Two electrons on a ring with a lattice of two wells

Two electrons (ħ = m = 1) move in the continuum on a ring of circumference 16, with −8 ≤ x ≤ 8, in the potential v(x) = −2 cos(πx/4). They have the softened Coulomb repulsion w(r) = 2/√(r² + 1) along the chord r = (16/π)|sin(πΔx/16)|. E is the lowest singlet without flux. What does a flux Φ of half a quantum do?

Bounds, including those on w and one-electron levels, are rounded outwards (lower ones down, upper ones up). Tabulated gaps come from the printed numbers.

The lowest one-electron levels are:
Φ | orbital | free wavenumber | energy to first order in v | certified at least
0 | 1 | 0 | 0 + 0 | −1.465
0 | 2, 3 | ±(1/8)π | 0.077 + 0 ± 1.000 | −1.465, −0.438
½ | 1, 2 | ±(1/16)π | 0.019 + 0 ± 0 | −1.465, −1.465
Dropping w gives E ≥ −2 × 1.465 = −2.930, and w ≥ w(16/π) ≥ 0.385 raises that to −2.545.

A preliminary trial state gives E ≤ −2.53. Bazley's inequality w ≥ P[P(w + c)⁻¹P]⁻¹P − c holds for any projection P and shift c > 0. If P keeps the orbital products with energy under the cutoff −2.53 + c, all others stay at or above −2.53, and a finite matrix gives the bound. For the orbitals (1,1) alone, ⟨w⟩ ≈ 0.992 would become 1/0.8074 − 0.5 ≈ 0.739 at c = 0.5. The cutoff −2.03 keeps (1,1), (1,2) and (2,2), where 1/(w + 0.5) ≈ [[0.807, 0, −0.313], [0, 0.494, 0], [−0.313, 0, 0.807]]. From unrounded entries and orbital energies, H becomes [[−1.972, 0, 0.565], [0, −1.406, 0], [0.565, 0, −1.972]], which gives −2.537. The final trial state's main configurations in the first eight orbitals have these uncertified weights.
orbitals | energy | in that matrix's lowest state | in the final trial state
(1,1) | −2 × 1.465 = −2.930 | 0.5000 | 0.5000
(2,2) | −2 × 1.465 = −2.930 | 0.5000 | 0.5000
all others | – | under 0.0005 | under 0.0005

Rayleigh–Ritz gives upper bounds, and gaps are relative to w's effect, 0.393.
c | cutoff | states | lower | upper | gap | time
0.5 | −2.03 | 3 | −2.53684 | −2.53670 | 0.036% | 20 ms
2 | −0.53 | 14 | −2.5367617 | −2.5367610 | 0.00018% | 20 ms
5 | 2.47 | 55 | −2.5367617 | −2.5367611 | 0.00015% | 30 ms
So −2.5367617 ≤ E ≤ −2.5367611. Even without w, the enclosures of the orbital energies would leave a gap of 4.4×10⁻⁷. The trial state has ⟨w⟩ ≈ 0.393 and largest natural occupations 1.000, 1.000, under 0.001, under 0.001.

The same method encloses the other states.
state | bound without w | main orbitals and weight | lower | upper | minus E
lowest triplet at Φ = 0 | −2.930 | (1,2), over 99% | −2.5367617 | −2.5367611 | [−0.0000006, 0.0000006]
lowest singlet at Φ = ½ | −2.930 | degenerate | −2.5367618 | −2.5367611 | [−0.0000007, 0.0000006]
lowest triplet at Φ = ½ | −2.930 | degenerate | −2.5367618 | −2.5367611 | [−0.0000007, 0.0000006]
These enclosures do not resolve the ground state's shift, though the diamagnetic inequality says that it cannot be negative. The ground state is a singlet or triplet at both fluxes.

Other repulsions give:
w | ground state at Φ = 0 | at Φ = ½ | shift
0.2/√(r² + 1) | singlet or triplet [−2.89008, −2.89007] | triplet or singlet [−2.89008, −2.89007] | [−0.00001, 0.00001]
0.5/√(r² + 1) | singlet or triplet [−2.83119, −2.83118] | triplet or singlet [−2.83119, −2.83118] | [−0.00001, 0.00001]
1/√(r² + 1) | singlet or triplet [−2.73304, −2.73303] | triplet or singlet [−2.73304, −2.73303] | [−0.00001, 0.00001]
3/√(r² + 1) | singlet or triplet [−2.34052, −2.34051] | triplet or singlet [−2.34052, −2.34051] | [−0.00001, 0.00001]